Free energy of a spin-1/2 Heisenberg cluster on a ring of 8

Quantum spins a, b, c, d, e, f, g, h of size 1/2 have H = ΣJ S·S′ = a·b + c·d + e·f + g·h − 2 (a·h + b·c + d·e + f·g). With ħ and Boltzmann's constant 1, bound F = −T ln Z at T = 1.

Bounds are rounded outwards (lower ones down, upper ones up), and the gaps between them come from the printed numbers.

There are 2⁸ = 256 states. With X = S(S + 1) = 3/4, the means mₙ of Hⁿ over them are m₁ = 0, m₂ = ΣJ²XX′/3 = (4×(3/4)² + 4×4×(3/4)²)/3 = 15/4 and, with no triangles, m₃ = −ΣJ³XX′/6 = −(4×(3/4)² − 4×8×(3/4)²)/6 = 21/8. Exact integer traces give the next ones as 1203/32, 2565/32, 19827/32, 73353/32.

Adding angular momenta, a·b ≥ −3/4, −2 a·h ≥ −1/2, −2 b·c ≥ −1/2, c·d ≥ −3/4, −2 d·e ≥ −1/2, e·f ≥ −3/4, −2 f·g ≥ −1/2 and g·h ≥ −3/4, so H ≥ −5. Likewise a·b ≤ 1/4, −2 a·h ≤ 3/2, −2 b·c ≤ 3/2, c·d ≤ 1/4, −2 d·e ≤ 3/2, e·f ≤ 1/4, −2 f·g ≤ 3/2 and g·h ≤ 1/4, so H ≤ 7.

Z/256 is the mean over the spectrum of φ(x) = exp(−x), whose derivatives alternate in sign. A Gauss, Radau or Lobatto rule replaces the spectrum by a few weighted nodes with the same first K moments. It fixes none, one or both of those two ends as nodes, and the others are the roots of an orthogonal polynomial. By Hermite's remainder it overestimates Z if it has a node at −5, and otherwise underestimates it.
K = 2: Radau gives (3/23) φ(−5) + (20/23) φ(3/4) ≈ 19.36 + 0.41, so F ≥ −8.530.
   Radau gives (196/211) φ(−15/28) + (15/211) φ(7) ≈ 1.587 + 6×10⁻⁵, so F ≤ −6.007.
K = 3: Lobatto gives 0.07826 φ(−5) + 0.8856 φ(39/250) + 0.03616 φ(7) ≈ 11.61 + 0.76 + 3×10⁻⁵, so F ≥ −8.061.
   Gauss, from the roots of 20x² − 14x − 75, gives 0.58893 φ((7 − √1549)/20) + 0.4111 φ((7 + √1549)/20) ≈ 2.970 + 0.040, so F ≤ −6.647.
K = 4: Radau, from the roots of 3960x² − 7400x − 11379, gives 0.027852 φ(−5) + 0.68474 φ(−1.0012) + 0.2874 φ(2.870) ≈ 4.134 + 1.864 + 0.016, so F ≥ −7.340.
   Radau, from the roots of 6456x² + 1960x − 20739, gives 0.47450 φ(−1.9505) + 0.5143 φ(1.647) + 0.01122 φ(7) ≈ 3.337 + 0.099 + 1×10⁻⁵, so F ≤ −6.779.
K = 5: Lobatto, from the roots of 1046888x² − 762420x − 3194463, gives 0.01627 φ(−5) + 0.5788 φ(−1.420) + 0.3980 φ(2.149) + 0.006909 φ(7) ≈ 2.415 + 2.395 + 0.046 + 6×10⁻⁶, so F ≥ −7.126.
   Gauss, from the roots of 712x³ − 1444x² − 6127x + 3546, gives 0.313926 φ(−2.40689) + 0.5699 φ(0.5299) + 0.1162 φ(3.905) ≈ 3.4844 + 0.3355 + 0.0023, so F ≤ −6.886.
K = 6: Radau, from the roots of x³ − 3.338x² − 6.158x + 8.744, gives 0.006796 φ(−5) + 0.41120 φ(−1.9847) + 0.5046 φ(1.025) + 0.07744 φ(4.297) ≈ 1.009 + 2.992 + 0.181 + 0.001, so F ≥ −6.977.
   Radau, from the roots of x³ − 0.58056x² − 8.1659x + 0.33035, gives 0.24972 φ(−2.6040) + 0.5543 φ(0.04035) + 0.1930 φ(3.144) + 0.003020 φ(7) ≈ 3.376 + 0.532 + 0.008 + 3×10⁻⁶, so F ≤ −6.910.

Twenty traces took 0.03 s. Gaps are relative to −T ln 256 − F, which is 1.38 at the last row's midpoint, and some odd K are skipped.
K | F ≥ | F ≤ | gap
6 | −6.977 | −6.910 | 4.9%
7 | −6.944 | −6.922 | 1.6%
8 | −6.9314 | −6.9261 | 0.38%
9 | −6.9290 | −6.9275 | 0.11%
10 | −6.92818 | −6.92784 | 0.025%
12 | −6.927960 | −6.927948 | 0.00087%
14 | −6.92795362 | −6.92795335 | 2.0×10⁻⁵%
For the lower bound at K = 6, the floor −4.00 from a certified diagonalization gives −6.953.

The susceptibility has χT = tr M²e^(−H/T)/Z, with M = ΣSᶻ. The same rules bound that trace, on the spectrum weighted by M², and it is divided by the opposite bound on Z. The mean of M² over all states is ΣX/3 = 2, that of M²H is (2/9)ΣJXX′ = −1/2, and higher powers of H give 21/4, −5/16, 269/8, 447/16. With K = 12:
T | F ≥ | F ≤ | χT ≥ | χT ≤
4 | −22.620 | −22.619 | 2.056 | 2.057
2 | −11.905 | −11.904 | 1.996 | 1.997
1 | −6.928 | −6.927 | 1.696 | 1.697
1/2 | −4.839 | −4.833 | 1.03 | 1.05
1/4 | −4.32 | −4.09 | 0.16 | 0.81